Whole electrons as constraints: AsO as its bond stretches, (7e, 8o)

The bond length is set to r = 1.62, 3.2, 4 and 5.2 Å. At each point H is the Coulomb Hamiltonian of 7 electrons in the 8 active orbitals of a ²B₂ CASSCF/cc-pVDZ solution, with 17 inner orbitals (10 a₁, 1 a₂, 3 b₁, 3 b₂) kept full. This finite model is defined by its integrals in double precision, and its lower bounds say nothing about the continuum.

The active orbitals are rotated to diagonalize their Löwdin population on one side of the bond, A (O), assigned to A if that exceeds ½, and made natural within each side. At 5.2 Å, A has orbitals 1, 2, 3, 4 and 5 of these (C2v labels), where outer means beyond the valence shells:
1 (b₂): O 2pπ
2 (a₁): O 2pσ
3 (b₁): O 2pπ
4 (a₁): outer O d
5 (a₂): outer O dδ
6 (b₁): As 4pπ
7 (b₂): As 4pπ
8 (a₁): As 4pσ

E(r) is H's lowest doublet eigenvalue, in millihartree (mEh) from −2309.082 hartree, and the stretching energy is E(5.2 Å) − E(1.62 Å). Do the density-matrix lower bounds share out fractions of an electron, and what does it buy to forbid that?

Energy bounds are rounded outwards (lower ones down, upper ones up). The gaps and percentages that follow come from the printed numbers.

⟨H⟩ is linear in the one- and two-electron density matrices (the moments), so its minimum under conditions that every state obeys is a lower bound, here certified in interval arithmetic. The minimizing moments are called the optimum. With annihilators a, occupations n = a†a and their total N, ⟨B†B⟩ ≥ 0 for any linear combination B of monomials aa (D), a†a† (Q) or a†a (G). For aaa (T1) or a†aa (T2), the three-electron terms cancel in ⟨B†B + BB†⟩ ≥ 0. With S_z = S = 1/2, the sum rules are ⟨X(N↑ − 4)⟩ = ⟨X(N↓ − 3)⟩ = ⟨XS₊⟩ = 0 for X = 1 or a†a.

A count K, meaning a sum of occupations with integer coefficients, has integer eigenvalues, so ⟨(K − j)(K − j − 1)⟩ ≥ 0 for every whole j. This cut is linear in the moments. It says that if ⟨K⟩ has the fractional part f, then K's variance is at least f(1 − f), where G only asks for 0.

Full CI gives a numerically exact trial state Ψ, and a stretching energy of 118.604 mEh. Each lower bound below is followed by its gap to the trial energy, as a share of that. N_A counts the active electrons on A, and is listed by its mean and variance (rounded and uncertified). A ! marks a variance that no state could have.
r | E ≤ | N_A in Ψ | E ≥ by DQG | its N_A | E ≥ by DQG+T1+T2 | its N_A
1.62 Å | −0.281 | 4.267, 0.584 | −7.45 (6.0%) | 4.260, 0.557 | −0.869 (0.50%) | 4.266, 0.579
3.2 Å | 116.618 | 4.010, 0.020 | 112.66 (3.3%) | 4.027, 0.024 ! | 116.421 (0.17%) | 4.013, 0.020
4 Å | 118.044 | 4.001, 0.002 | 116.315 (1.5%) | 4.004, 0.002 ! | 117.986 (0.049%) | 4.001, 0.002
5.2 Å | 118.323 | 4.000, 0.000 | 116.833 (1.3%) | 4.000, 0.000 | 118.270 (0.045%) | 4.000, 0.000
At 5.2 Å neither optimum clearly breaks the cut for N_A, but other counts can still be too sharp.

At 5.2 Å, Ψ has the leading weights |21100111⟩ 0.998, |01120111⟩ 0.00068, |11011111⟩ 0.00064, |01102111⟩ 0.00040 (digits are occupations), and the mean occupations 2.00, 1.00, 1.00, 0.00, 0.00, 1.00, 1.00, 1.00. The DQG optimum has 1.85, 1.00, 1.14, 0.00, 0.00, 1.00, 1.00, 1.00. A search over coefficients 0 and ±1 now adds, at first one at a time, cuts that are violated by over 0.001 (n with no arrow counts both spins). Each line describes the optimum under the cuts above it, only the first few are shown, and a sum marked ≈ was taken before rounding. From DQG, each line's cut is the best of up to six tried, except an opening one for N_A.

From DQG, where E ≥ 116.833:
K = n₁ + n₃ + n₅ + n₈↓ − n₂ has the mean 2.214 and the variance 0.157, below 0.214×0.786 = 0.168 (in Ψ, 2.220 and 0.176). Imposing ⟨(K − 2)(K − 3)⟩ ≥ 0 gains next to nothing.
K = n₁↑ + n₃↑ + n₄↑ + n₈ − n₂ − n₄↓ has the mean 1.335 and the variance 0.212, below 0.335×0.665 = 0.223 (in Ψ, 1.332 and 0.224). Imposing ⟨(K − 1)(K − 2)⟩ ≥ 0 gains next to nothing.

At 3.2 Å, the orbitals are 1 [O 2pπ, b₂], 2 [O 2pσ, a₁], 3 [O 2pπ, b₁], 4 [outer O d, a₁], 5 [outer O dδ, a₂], 6 [As 4pπ, b₂], 7 [As 4pπ, b₁] and 8 [As 4pσ, a₁], with the first 5 on A. Ψ has the leading weights |21100111⟩ 0.978, |22100110⟩ 0.014, |20100112⟩ 0.0045, |01120111⟩ 0.00066, and the mean occupations 2.00, 1.01, 1.00, 0.00, 0.00, 1.00, 1.00, 0.99. The DQG optimum has 1.82, 1.05, 1.16, 0.00, 0.00, 1.00, 1.00, 0.97.

From DQG, where E ≥ 112.66:
K = N_A = n₁ + n₂ + n₃ + n₄ + n₅ has the mean 4.0275 and the variance 0.0240, below 0.0275×0.9725 = 0.0267 (in Ψ, 4.0101 and 0.0200). Imposing ⟨(K − 4)(K − 5)⟩ ≥ 0 gives E ≥ 112.67, with 0.3% of the gap closed.
K = n₂ + n₃ + n₅ + n₇ + n₈ − n₆ has the mean 3.178 and the variance 0.128, below 0.178×0.822 = 0.146 (in Ψ, 3.001 and 0.002). Imposing ⟨(K − 3)(K − 4)⟩ ≥ 0 gains next to nothing.
K = n₂ + n₄ + n₈ has the mean 2.023 and the variance 0.010, below 0.023×0.977 = 0.022 (in Ψ, 2.002 and 0.004). Imposing ⟨(K − 2)(K − 3)⟩ ≥ 0 gives E ≥ 112.72, with 1.5% of the gap closed so far.

The lower bounds after up to 113 such cuts each (at most 12 a round), with the share of each gap that the cut for N_A alone closes, and that all of them close (– if the search found none violated by over 0.001 at the start, or there was no gap):
r | DQG and cuts | N_A alone | all cuts | DQG+T1+T2 and cuts | N_A alone | all cuts
1.62 Å | −7.42 (6.0%) | – | 0.4% | −0.869 (0.50%) | – | –
3.2 Å | 112.83 (3.2%) | 0.3% (E ≥ 112.67) | 4.3% | 116.421 (0.17%) | – | –
4 Å | 116.455 (1.3%) | 0.4% (E ≥ 116.322) | 8.1% | 117.986 (0.049%) | – | –
5.2 Å | 117.030 (1.1%) | – | 13% | 118.270 (0.045%) | – | –

At 5.2 Å, DQG with cuts (32 s, the whole search included) is still looser than DQG+T1+T2 without (11 s). In this orbital space the stretching energy is at least 116.833 − (−0.281) = 117.114 mEh by DQG, and at least 118.270 − (−0.281) = 118.551 by DQG+T1+T2.